LiBe⁶⁺ at a bond length of 4, 5dσ state: a lower bound for an excited state, by cutting at its nodes

An electron moves around two fixed nuclei on the z axis: A, of charge 4, at z = −2, and B, of charge 3, at z = 2. Its distances are a from A and b from B. In atomic units, without the constant Coulomb energy between A and B,
  H = −∇²/2 + V, with V = −4/a − 3/b.
Use the prolate spheroidal coordinates λ = (a + b)/4 and μ = (a − b)/4, and let p = λ² − μ², so that λ ≥ 1, −1 ≤ μ ≤ 1 and V = μ/(2p) − 7λ/(2p). The eigenfunctions with angular momentum 0 about the axis can be taken to be a function of λ times a function of μ. E is the energy of the one with two nodes in λ and two nodes in μ, named here by its united-atom limit. Numerically, E ≈ −1.00886 (computed). The task is to prove E ≥ −1.011 without a basis set.

On functions of λ and μ, 8p(H + 1.011) acts as the sum of
  L = −(λ² − 1)∂²/∂λ² − 2λ∂/∂λ + 8.088λ² − 28λ and
  M = −(1 − μ²)∂²/∂μ² + 2μ∂/∂μ + 4μ − 8.088μ².
Let F be L's eigenvalue with two nodes, and G be M's with two nodes. If −1.011 is replaced by a higher energy, F + G falls, because p > 0, and it vanishes at E. So the claim is that F + G ≥ 0. Numerically F ≈ −2.2000 and G ≈ 2.2647, so the two lower bounds can afford to lose 0.0647 between them.

To bound an eigenvalue with n nodes, cut the range at any n points. Vanishing there is n conditions, so by the min–max principle the eigenvalue is at least the lowest of the pieces' own lowest eigenvalues, for functions that vanish at the cuts. Nothing is lost if the cuts are at the true nodes. By Barta's inequality, a piece's lowest eigenvalue is at least the infimum of w = Lφ/φ, or Mφ/φ, for any smooth φ that is positive inside it. Take φ to be exp(−S) times a factor that vanishes at the cuts, with separate coefficients in S on each piece. Each round works on one variable, and first tries moving its cuts, if any are free to move. If there are none, or that wins back too little of the loss, it adds a term instead. The terms to try are drawn at random from a short list, with some constants sized from the computed mean of λ on its outermost piece. They are judged by the total over the pieces, since moving the cuts can share out a gain. Optimized values are only computed. The losses come from the printed numbers, as does the final percentage, which is rounded up.

A hydrogen-like 5d orbital with this energy has its radial nodes at r ≈ 1.53 and 3.39. At that distance from the axis in the midplane, λ = √(1 + 0.25r²), so first cut at λ = 1.3 and 2.
On 1 ≤ λ ≤ 1.3, with φ = (1.3 − λ) exp(−αλ),
  w = −α²(λ² − 1) + (2α − 28)λ + 8.088λ² − 2α(λ² − 1)/(1.3 − λ) + 2λ/(1.3 − λ).
The best choice is α ≈ 1.56, for which inf w ≈ −10.4.
On 1.3 ≤ λ ≤ 2, with φ = (2 − λ)(λ − 1.3) exp(−αλ),
  w = −α²(λ² − 1) + (2α − 28)λ + 8.088λ² − (2 + 6.6λ − 6λ²)/((2 − λ)(λ − 1.3)) + 2α(3.3 − 2λ)(λ² − 1)/((2 − λ)(λ − 1.3)).
The best choice is α ≈ 1.65, for which inf w ≈ 4.5.
On λ ≥ 2, with φ = (λ − 2) exp(−αλ),
  w = −α²(λ² − 1) + (2α − 28)λ + 8.088λ² + 2α(λ² − 1)/(λ − 2) − 2λ/(λ − 2).
The best choice is α ≈ 1.64, for which inf w ≈ −3.2.

First cut μ at the nodes of the united atom's spherical harmonic, μ = −0.58 and 0.58. With only μ in S, some piece has no bound (computed), so include μ² too.
On −1 ≤ μ ≤ −0.58, with φ = (−0.58 − μ) exp(−αμ − βμ²),
  w = 2β(1 − μ²) + (4 − 2α)μ − (4β + 8.088)μ² − 2α(1 − μ²)/(−0.58 − μ) − 2μ/(−0.58 − μ) − 4βμ(1 − μ²)/(−0.58 − μ) − (1 − μ²)(α + 2βμ)².
The best choice is α ≈ −0.026 and β ≈ −0.775, for which inf w ≈ −4.3.
On −0.58 ≤ μ ≤ 0.58, with φ = (0.58 + μ)(0.58 − μ) exp(−αμ − βμ²),
  w = 2β(1 − μ²) + (4 − 2α)μ − (4β + 8.088)μ² − (6μ² − 2)/((0.58 + μ)(0.58 − μ)) − 4αμ(1 − μ²)/((0.58 + μ)(0.58 − μ)) − 8βμ²(1 − μ²)/((0.58 + μ)(0.58 − μ)) − (1 − μ²)(α + 2βμ)².
The best choice is α ≈ 0.263 and β ≈ −0.260, for which inf w ≈ 5.3.
On 0.58 ≤ μ ≤ 1, with φ = (μ − 0.58) exp(−αμ − βμ²),
  w = 2β(1 − μ²) + (4 − 2α)μ − (4β + 8.088)μ² + 2α(1 − μ²)/(μ − 0.58) + 2μ/(μ − 0.58) + 4βμ(1 − μ²)/(μ − 0.58) − (1 − μ²)(α + 2βμ)².
The best choice is α ≈ −0.451 and β ≈ −0.351, for which inf w ≈ 3.0.

Round 1. The bounds lose 8.2 on F and 6.6 on G, so work on F. The lowest piece is 1 ≤ λ ≤ 1.3. A piece's level rises as it shrinks, so adjust the cuts numerically, towards equal bounds. Rounded, the new cuts are at λ = 1.184 and 1.968, and inf w on the pieces is −4.02, −3.98 and −3.98.

Round 2. The bounds lose 1.8 on F and 6.6 on G, so work on G. The lowest piece is −1 ≤ μ ≤ −0.58. A piece's level rises as it shrinks, so adjust the cuts numerically, towards equal bounds. Rounded, the new cuts are at μ = −0.7964 and 0.5125, and inf w on the pieces is 2.167, 2.166 and 2.167.

Round 3. The bounds lose 1.8 on F and 0.099 on G, so work on F. An attempt to move the cuts gains little. The piece whose bound is furthest below its own computed level is λ ≥ 1.968, where the best S is about 1.65λ, for which w is 159.2, 10.0, −3.9, 6.4 and 73.4 at λ = 2, 2.2, 2.7, 3.8 and 6. Try another term in S:
  term | inf w on each piece
  λ² | −3.84, −3.63, −3.98
  1/(3 + λ) | −3.85, −3.58, −1.41
  1/(1 + λ) | −3.85, −3.53, −0.46
  ln(3 + λ) | −3.85, −3.60, −2.60
On the unbounded piece, λ² or λ³ would send w to −∞, so neither is ever used there, and the last entry in such a row is just the old bound.
Keep 1/(1 + λ), which has the highest total, so that S = αλ + β/(1 + λ).

Round 4. The bounds lose 1.7 on F and 0.099 on G, so work on F. The lowest piece is 1 ≤ λ ≤ 1.184. A piece's level rises as it shrinks, so adjust the cuts numerically, towards equal bounds. Rounded, the new cuts are at λ = 1.1688 and 1.8992, and inf w on the pieces is −2.402, −2.399 and −2.399.

Round 5. The bounds lose 0.20 on F and 0.099 on G, so work on F. An attempt to move the cuts gains little. The piece whose bound is furthest below its own computed level is λ ≥ 1.8992, where the best S is about 2.624λ + 13.4/(1 + λ), for which w is 1955.06, −1.21, −2.39, −1.99 and −2.15 at λ = 1.9, 2.2, 2.6, 3.7 and 5.9. Try another term in S:
  term | inf w on each piece
  λ² | −2.388, −2.377, −2.399
  λ³ | −2.387, −2.378, −2.399
  ln(3 + λ) | −2.388, −2.376, −2.108
  1/(3 + λ) | −2.388, −2.375, −2.089
  ln(λ) | −2.388, −2.377, −2.149
Keep 1/(3 + λ), which has the highest total, so that S = αλ + β/(1 + λ) + γ/(3 + λ).

Round 6. The bounds lose 0.19 on F and 0.099 on G, so work on F. The lowest piece is 1 ≤ λ ≤ 1.1688. A piece's level rises as it shrinks, so adjust the cuts numerically, towards equal bounds. Rounded, the new cuts are at λ = 1.1676 and 1.8932, and inf w on the pieces is −2.262, −2.257 and −2.260.

Round 7. The bounds lose 0.062 on F and 0.099 on G, so work on G. An attempt to move the cuts gains little. The piece whose bound is furthest below its own computed level is −0.7964 ≤ μ ≤ 0.5125, where the best S is about 0.6603μ − 0.577μ², for which w is 3.262, 2.169, 2.315, 2.455 and 2.496 at μ = −0.7, −0.4, −0.1, 0.1 and 0.4. Try another term in S:
  term | inf w on each piece
  ln(1 + μ²) | 2.167, 2.246, 2.167
  μ³ | 2.167, 2.323, 2.167
  1/(2 + μ) | 2.167, 2.298, 2.167
Keep μ³, which has the highest total, so that S = αμ + βμ² + γμ³.

Round 8. The bounds lose 0.062 on F and 0.098 on G, so work on G. The lowest piece is 0.5125 ≤ μ ≤ 1. A piece's level rises as it shrinks, so adjust the cuts numerically, towards equal bounds. Rounded, the new cuts are at μ = −0.7978 and 0.5214, and inf w on the pieces is 2.2599, 2.2589 and 2.2593.

Round 9. The bounds lose 0.062 on F and 0.0058 on G, so work on F. An attempt to move the cuts gains little. The piece whose bound is furthest below its own computed level is λ ≥ 1.8932, where the best S is about 2.15604λ + 28.62/(1 + λ) − 51/(3 + λ), for which w is 95.637, −2.138, −2.192, −2.043 and 13.993 at λ = 1.9, 2.2, 2.6, 3.7 and 5.9. Try another term in S:
  term | inf w on each piece
  λ³ | −2.261, −2.257, −2.260
  ln(λ) | −2.261, −2.257, −2.225
  ln(1 + λ) | set aside, as the coefficients grow too large
  λ² | −2.261, −2.257, −2.260
Keep ln(λ), which has the highest total of the rest, so that S = αλ + β/(1 + λ) + γ/(3 + λ) + δ ln(λ).

Round 10. The bounds lose 0.061 on F and 0.0058 on G, so work on F. The lowest piece is 1 ≤ λ ≤ 1.1676. A piece's level rises as it shrinks, so adjust the cuts numerically, towards equal bounds. Rounded, the new cuts are at λ = 1.1674 and 1.8925, and inf w on the pieces is −2.240, −2.249 and −2.245.

Round 11. The bounds lose 0.049 on F and 0.0058 on G, so work on F. An attempt to move the cuts gains little. The piece whose bound is furthest below its own computed level is λ ≥ 1.8925, where the best S is about 2.8434λ + 6.81/(1 + λ) − 81.6/(3 + λ) − 8.7 ln(λ), for which w is 68.687, −2.169, −2.190, −2.048 and 8.039 at λ = 1.9, 2.2, 2.6, 3.7 and 5.9. Try another term in S:
  term | inf w on each piece
  ln(3 + λ) | set aside, as the coefficients grow too large
  ln(1 + λ) | −2.240, −2.249, −2.147
  λ² | −2.240, −2.249, −2.245
  1/λ | set aside, as the coefficients grow too large
  λ³ | −2.240, −2.249, −2.245
Keep ln(1 + λ), which has the highest total of the rest, so that S = αλ + β/(1 + λ) + γ/(3 + λ) + δ ln(λ) + η ln(1 + λ).

Round 12. The bounds lose 0.049 on F and 0.0058 on G, so work on F. The lowest piece is 1.1674 ≤ λ ≤ 1.8925. A piece's level rises as it shrinks, so adjust the cuts numerically, towards equal bounds. Rounded, the new cuts are at λ = 1.16706 and 1.89051, and inf w on the pieces is −2.2044, −2.2040 and −2.2043.

The bounds are now about −2.2044 and 2.2589, whose sum is safely positive. So it is enough to prove F ≥ −2.23 and G ≥ 2.23. On each piece, try subsets of the terms, and keep the fewest that leave room for rounding. Round their coefficients one at a time, optimizing the rest again. With these rounded coefficients, each piece's inequality is one for a polynomial on an interval, and is proved by Bernstein subdivision:
  1 ≤ λ ≤ 1.16706: φ = (1.16706 − λ) exp(−S) with S = 6.86λ + 64/(3 + λ) gives w ≥ −2.23
  1.16706 ≤ λ ≤ 1.89051: φ = (1.89051 − λ)(λ − 1.16706) exp(−S) with S = 2.929λ − 2.35 ln(1 + λ) gives w ≥ −2.23
  λ ≥ 1.89051: φ = (λ − 1.89051) exp(−S) with S = −161.46/(1 + λ) + 533/(3 + λ) − 78 ln(λ) + 130 ln(1 + λ) gives w ≥ −2.23
  −1 ≤ μ ≤ −0.7978: φ = (−0.7978 − μ) exp(−S) with S = 2.13μ + 0.03μ³ gives w ≥ 2.23
  −0.7978 ≤ μ ≤ 0.5214: φ = (0.5214 − μ)(0.7978 + μ) exp(−S) with S = 0.68μ − 0.6μ² − 0.1μ³ gives w ≥ 2.23
  0.5214 ≤ μ ≤ 1: φ = (μ − 0.5214) exp(−S) with S = −0.28μ − 0.4μ² gives w ≥ 2.23
Hence F + G ≥ 0, and E ≥ −1.011, which is within 0.22% of the computed E.